Weighted clusters for the spin-1 bilinear-biquadratic model on the doubly decorated simple cubic lattice, J = (1, 1), b = −1

Spins 1 sit on the infinite simple cubic lattice with two extra sites in a row on every bond. Its 3D cell has seven sites (A, B1 to B6), and B2(−1,0,0) is B2 shifted by (−1,0,0) cells. Each cell's nine bonds form two symmetry classes:
class 1, J₁ = 1: A–B1, A–B2, A–B3, A–B4, A–B5, A–B6 (making six-arm stars)
class 2, J₂ = 1: B1–B2(−1,0,0), B3–B5(0,0,1), B4–B6(0,−1,0) (making dimers)
H = Σ J [Sᵢ·Sⱼ + b (Sᵢ·Sⱼ)²] counts each bond once, with b = −1 and ħ = 1. Bound the ground-state energy per site, e.

Bounds are rounded outwards (lower ones down, upper ones up). Unless stated otherwise, gaps and percentages come from the printed numbers.

Let c₁, c₂ be the means of ⟨S·S⟩ over each class and q₁, q₂ those of ⟨(S·S)²⟩ over each class. Then e = (6/7)c₁ + (3/7)c₂ − (6/7)q₁ − (3/7)q₂. One bond has S·S = −2, −1, 1 at total spin 0, 1, 2, with levels −6, −2, 0. Term by term, e ≥ −(9/7) × 6 > −7.7143.

Any state bounds e from above. These repeat a unit along the given cell vectors, perhaps with commuting or disjoint gates on top, so that interval arithmetic can evaluate them on the infinite lattice.
optimized unit | repeated by | e ≤
14 unentangled spins | (1,1,0) (1,0,1) (0,1,1) | −3.8571
one 10-site and two 9-site clusters | (1,0,1) (1,0,−1) (0,2,0) | −4.4331
two 7-site clusters joined by two 3-site and two 2-site gates | (1,1,0) (1,0,1) (0,1,1) | −4.6243

For Anderson's cluster bound, spread one cell's total couplings, 6 for c₁, 3 for c₂, −6 for q₁ and −3 for q₂, over the matching terms in a cluster, to make an operator W. Averaged over its symmetry copies, ⟨W⟩ = 7e in the ground state, so e ≥ λ/7 for its lowest eigenvalue λ. The weights can be tuned, and other terms added with weights that cancel over equivalent places, since neither changes that average. These are six of 18 clusters tried with tuned weights, each the best trade-off of bound and simplicity in its size range, except V, picked as a weaker contrast:
I, A with two of its six neighbours and one further site: A, B1, B2, B1(1,0,0)
II, A with two of its six neighbours and two further sites: A, B1, B2, B1(1,0,0), B2(−1,0,0)
III, A with five of its six neighbours and one further site: A, B1, B2(−1,0,0), B3, B4, B5, B6
IV, B1 with its two neighbours and five further sites: B1, A, B2(−1,0,0), A(−1,0,0), B3, B4, B5, B6
V, a class-2 bond with its two neighbours and four further sites: B1, B2(−1,0,0), A, A(−1,0,0), B2, B1(−1,0,0), B1(1,0,0), B2(−2,0,0)
VI, A with its six neighbours and three further sites: A, B1, B2, B1(1,0,0), B2(−1,0,0), B3, B4, B5, B6, A(−1,0,0)

The table has certified lower bounds on e, with the number of free weights in brackets. The gap is from a row's best bound to the best trial state's energy, relative to 2.9100, that state's depth below the infinite-temperature energy −12/7.
cluster | sites | bonds by class | equal weights | tuned weights | added pair terms | added four-site terms | gap | seconds
I | 4 | 2+1 | −5.9550 | −5.5939 (2) | none free | none free | 33% | <0.1
II | 5 | 2+2 | −5.3312 | none free | none free | none free | 24% | <0.1
III | 7 | 5+1 | −5.3325 | −5.0660 (2) | −4.9859 (4) | −4.9757 (7) | 12% | 0.5
IV | 8 | 6+1 | −5.1422 | −4.9601 (4) | −4.8937 (8) | −4.8885 (11) | 9.1% | 2
V | 8 | 4+3 | −5.4221 | −5.2467 (4) | −5.2467 (8) | −5.2467 (14) | 21% | 1
VI | 10 | 7+2 | −5.0612 | −4.8798 (8) | −4.7803 (22) | not run | 5.4% | 19
On VI, tuned weights close 42% of the gap from −5.0612 and added pair terms 23%. The 7 sites of III beat the 8 of V by 0.271.

Number the sites of VI from 1 to 10. Each row's terms share its weight evenly.
for | terms | equal weight | mean in a ground state of that W | tuned weight
c₁ | 1–2 | 6/7 | −0.700 | 2.7
c₁ | 1–3 | 6/7 | −0.401 | 1.9
c₁ | 1–6, 1–7, 1–8, 1–9 | 24/7 | −1.175 | 0.4
c₁ | 5–10 | 6/7 | −1.064 | 1
c₂ | 2–5 | 1.5 | −1.691 | 3.1
c₂ | 3–4 | 1.5 | −1.959 | −0.1
q₁ | 1–2 | −6/7 | 1.874 | −1.2
q₁ | 1–3 | −6/7 | 1.637 | −0.5
q₁ | 1–6, 1–7, 1–8, 1–9 | −24/7 | 2.374 | −3.6
q₁ | 5–10 | −6/7 | 2.386 | −0.7
q₂ | 2–5 | −1.5 | 3.357 | −2
q₂ | 3–4 | −1.5 | 3.894 | −1
Equal weights let c₁ be −1.175 on 1–6 but −0.401 on the equivalent 1–3. Tuning gives these two terms the weights 0.10 and 1.9, and both means become −0.997 in a mixture of the tuned W's lowest states. For total Sᶻ = 2, 3, 4, 5, 6, W's lowest levels are −34.1604, −34.1604, −34.1604, −32.7066, −32.6824, and no other sector goes below the least of them. With these rounded weights, interval Cholesky factorization proves W ≥ −34.1605, so e ≥ −4.8801. The table's −4.8798 comes from a separate certificate, with the weights tuned to seven decimals.

That optimum still tells apart operators that the lattice makes equivalent. Added terms equalize the sets (a), (b) and (c) in turn, each the best of up to four tried, using five of the 14 further free weights.
set | added terms | mean just before its turn | weight
(a) | S·S on 2–6, 2–7, 2–8, 2–9 | 0.605 | −2.68
(a) | S·S on 3–6, 3–7, 3–8, 3–9 | 0.692 | 1.1
(a) | S·S on 6–7, 6–9, 7–8, 8–9 | 0.962 | 1.58
(b) | S·S on 2–3 | 0.491 | −0.67
(b) | S·S on 6–8, 7–9 | 0.874 | 0.67
(c) | (S·S)² on 2–6, 2–7, 2–8, 2–9 | 1.155 | −0.72
(c) | (S·S)² on 3–6, 3–7, 3–8, 3–9 | 1.203 | 0.43
(c) | (S·S)² on 6–7, 6–9, 7–8, 8–9 | 1.458 | 0.29
The twelve earlier weights are now 1.09, 0.84, 3.4, 0.67, 3.2, −0.2, −2.16, −0.77, −2.08, −0.99, −2.52, −0.48. With this rounding, W ≥ −33.5380, so e ≥ −4.7912, a gain of 0.0889. With unrounded weights, the three steps bring 61%, 27% and 12% of the gain. The table's −4.7803 comes from a separate certificate, with all 22 free weights tuned to seven decimals.

The best lower bound is the table's entry for VI with added pair terms, whose certificate isn't printed. So −4.7803 ≤ e ≤ −4.6243, which is 0.7672 to 0.9232 below the unentangled state's −3.8571.
uncertified mean | optimum of cluster VI | best trial state | difference × coefficient in e
c₁ | −0.9312 | −0.9131 | 0.0155
c₂ | −1.7044 | −1.6389 | 0.0281
q₁ | 2.1302 | 2.0780 | 0.0447
q₂ | 3.3266 | 3.1689 | 0.0676
The last column adds up to 0.1559, which differs from cluster VI's gap of 0.1560 owing to rounding.

Retuning cluster IV, without added terms, at other values of b gives these bounds, beside its uncertified means:
b | e ≥ | c₁ | c₂ | q₁ | q₂
−1.75 | −7.4913 | −0.98 | −1.66 | 2.30 | 3.32
−1.5 | −6.6440 | −1.00 | −1.66 | 2.30 | 3.30
−1.25 | −5.7999 | −1.02 | −1.66 | 2.29 | 3.28
−0.75 | −4.1263 | −1.07 | −1.67 | 2.26 | 3.22
−0.5 | −3.3012 | −1.10 | −1.67 | 2.24 | 3.17
0 | −1.6927 | −1.15 | −1.65 | 2.15 | 3.03
Used as a trial state at another b, the original ground state has energy e + ((6/7)q₁ + (3/7)q₂)(b + 1), which can't be below that row's bound. Since e ≤ −4.6243, b = 0 gives (6/7)q₁ + (3/7)q₂ ≥ (−1.6927 + 4.6243)/1 ≥ 2.931 and b = −1.75 gives (6/7)q₁ + (3/7)q₂ ≤ (−7.4913 + 4.6243)/(−0.75) ≤ 3.823.